Temple's inequality for a sum of exponentials

(a) A particle in three dimensions has H = −∇² + V with V = −8e^(−r) + 6e^(−3r) (ħ²/2m = 1). E₀ is its lowest energy. Enclose E₀ from the mean and variance of H in simple states, with a proved bound on the next level.
(b) As in (a), with V = −36e^(−r) + 6e^(−3r).

Bounds are rounded outwards (lower ones down, upper ones up), ρ is rounded down, and energy variances are rounded up. Gaps and percentages come from the rounded numbers as printed.

(a) The ground state has no node, so work among s states. On u = rψ, with u(0) = 0, H acts as −u″ + Vu. Put z = 1 − e^(−r) ∈ (0, 1), so that z′ = 1 − z and V = −2 − 10z + 18z² − 6z³.

Let E₁ be the bottom of the rest of the spectrum in this sector. The Hulthén potential V₀ = −5/z has levels eₙ = −(5 + (n + 1)²)²/(2n + 2)² while (n + 1)² < 5, and a continuum from −5. Since
  z(V − V₀ − 14/3) = 5 − 20z/3 − 10z² + 18z³ − 6z⁴ = (z − 5/6)²[z(8 − 6z) + 20/3] + (5/6)(z − 2/3)² ≥ 0
min–max gives E₁ ≥ −81/16 + 14/3 = −19/48.

If E₁ ≥ ρ, then (H − E₀)(H − ρ) ≥ 0, so a state of mean energy η < ρ and variance σ² gives Temple's bounds η − σ²/(ρ − η) ≤ E₀ ≤ η. Take ρ = −2/5.

For u = (1 + 5z/4)φ with φ = z e^(−r/2), (H + 1)u = (−1/(2z) + 27/4 − 305z/16 + 11z²/2 + 33z³/2 − 15z⁴/2)φ. Averaging over the normalized φ², ⟨zⁿ⁺¹⟩/⟨zⁿ⟩ = (n + 3)/(n + 4), so ⟨1/z²⟩ = 3, ⟨1/z⟩ = 3/2, ⟨z⟩ = 3/4, ⟨z²⟩ = 3/5, ⟨z³⟩ = 1/2, ⟨z⁴⟩ = 3/7, ⟨z⁵⟩ = 3/8, ⟨z⁶⟩ = 1/3, ⟨z⁷⟩ = 3/10 and ⟨z⁸⟩ = 3/11. Then
  ‖u‖² = ⟨1 + 5z/2 + 25z²/16⟩ = 1 + 15/8 + 15/16 = 61/16
  (u, (H + 1)u) = ⟨−1/(2z) + 49/8 − 85z/8 − 1173z²/64 + 187z³/8 + 105z⁴/8 − 75z⁵/8⟩ = −3/4 + 49/8 − 255/32 − 3519/320 + 187/16 + 45/8 − 225/64 = 33/160
  ‖(H + 1)u‖² = ⟨1/(4z²) − 27/(4z) + 517/8 − 8411z/32 + 107809z²/256 + 329z³/16 − 11201z⁴/16 + 7479z⁵/16 + 759z⁶/4 − 495z⁷/2 + 225z⁸/4⟩ = 3/4 − 81/8 + 517/8 − 25233/128 + 323427/1280 + 329/32 − 33603/112 + 22437/128 + 253/4 − 297/4 + 675/44 = 66919/98560
so η = −1 + (33/160)/(61/16) = −577/610 and σ² = (66919/98560)/(61/16) − (33/610)² < 0.176. Thus E₀ ≥ −577/610 − 0.176/(−2/5 + 577/610) > −1.27.

So −1.27 ≤ E₀ ≤ −0.94, a gap of 31% of the binding energy. Numerically (uncertified) E₀ ≈ −1.079. On the same scale the lower bound misses it by 18%, and the upper by 13%. Weinstein's η − σ, which is first order in σ, gives only E₀ ≥ −1.37 for this state.

(b) Put z = 1 − e^(−r) ∈ (0, 1), so that z′ = 1 − z and V = −30 + 18z + 18z² − 6z³.

The Hulthén potential V₀ = −11/z has levels eₙ = −(11 + (n + 1)²)²/(2n + 2)² while (n + 1)² < 11, and a continuum from −11. Since
  z(V − V₀ − 21/5) = 11 − 171z/5 + 18z² + 18z³ − 6z⁴ = z(z − 1/2)²(12 − 6z) + (63/2)(z − 62/105)² + 3/175 ≥ 0
min–max gives E₁ ≥ −225/16 + 21/5 = −789/80.

Take ρ = −79/8.

For u = φ = z e^(−3r/2), (H + 145/4)u = (4/z + 18z + 18z² − 6z³)φ. Averaging over the normalized φ², ⟨zⁿ⁺¹⟩/⟨zⁿ⟩ = (n + 3)/(n + 6), so ⟨1/z²⟩ = 10, ⟨1/z⟩ = 5/2, ⟨z⟩ = 1/2, ⟨z²⟩ = 2/7, ⟨z³⟩ = 5/28, ⟨z⁴⟩ = 5/42, ⟨z⁵⟩ = 1/12 and ⟨z⁶⟩ = 2/33. Then
  (u, (H + 145/4)u) = ⟨4/z + 18z + 18z² − 6z³⟩ = 10 + 9 + 36/7 − 15/14 = 323/14
  ‖(H + 145/4)u‖² = ⟨16/z² + 144 + 144z + 276z² + 648z³ + 108z⁴ − 216z⁵ + 36z⁶⟩ = 160 + 144 + 72 + 552/7 + 810/7 + 90/7 − 18 + 24/11 = 43706/77
so η = −145/4 + 323/14 = −369/28 and σ² = 43706/77 − (323/14)² < 35.4. Thus E₀ ≥ −369/28 − 35.4/(−79/8 + 369/28) > −23.895.

For u = (1 + 4z)φ with φ = z e^(−5r/2), (H + 14)u = (−2/z + 143/4 − 127z + 90z² + 66z³ − 24z⁴)φ. Averaging over the normalized φ², ⟨zⁿ⁺¹⟩/⟨zⁿ⟩ = (n + 3)/(n + 8), so ⟨1/z²⟩ = 21, ⟨1/z⟩ = 7/2, ⟨z⟩ = 3/8, ⟨z²⟩ = 1/6, ⟨z³⟩ = 1/12, ⟨z⁴⟩ = 1/22, ⟨z⁵⟩ = 7/264, ⟨z⁶⟩ = 7/429, ⟨z⁷⟩ = 3/286 and ⟨z⁸⟩ = 1/143. Then
  ‖u‖² = ⟨1 + 8z + 16z²⟩ = 1 + 3 + 8/3 = 20/3
  (u, (H + 14)u) = ⟨−2/z + 111/4 + 16z − 418z² + 426z³ + 240z⁴ − 96z⁵⟩ = −7 + 111/4 + 6 − 209/3 + 71/2 + 120/11 − 28/11 = 125/132
  ‖(H + 14)u‖² = ⟨4/z² − 143/z + 28577/16 − 18881z/2 + 22300z² − 18045z³ − 10380z⁴ + 17976z⁵ + 36z⁶ − 3168z⁷ + 576z⁸⟩ = 84 − 1001/2 + 28577/16 − 56643/16 + 11150/3 − 6015/4 − 5190/11 + 5243/11 + 84/143 − 432/13 + 576/143 = 63473/3432
so η = −14 + (125/132)/(20/3) = −2439/176 and σ² = (63473/3432)/(20/3) − (25/176)² < 2.76. Thus E₀ ≥ −2439/176 − 2.76/(−79/8 + 2439/176) > −14.551.

So −14.551 ≤ E₀ ≤ −13.857, a gap of 5.0% of the binding energy. Numerically (uncertified) E₀ ≈ −13.9249. On the same scale the lower bounds −23.895 and −14.551 miss it by 72% and 4.5%, and the upper bounds −13.178 and −13.857 by 5.4% and 0.49%. Weinstein's η − σ, which is first order in σ, gives only E₀ ≥ −15.520 for the last state.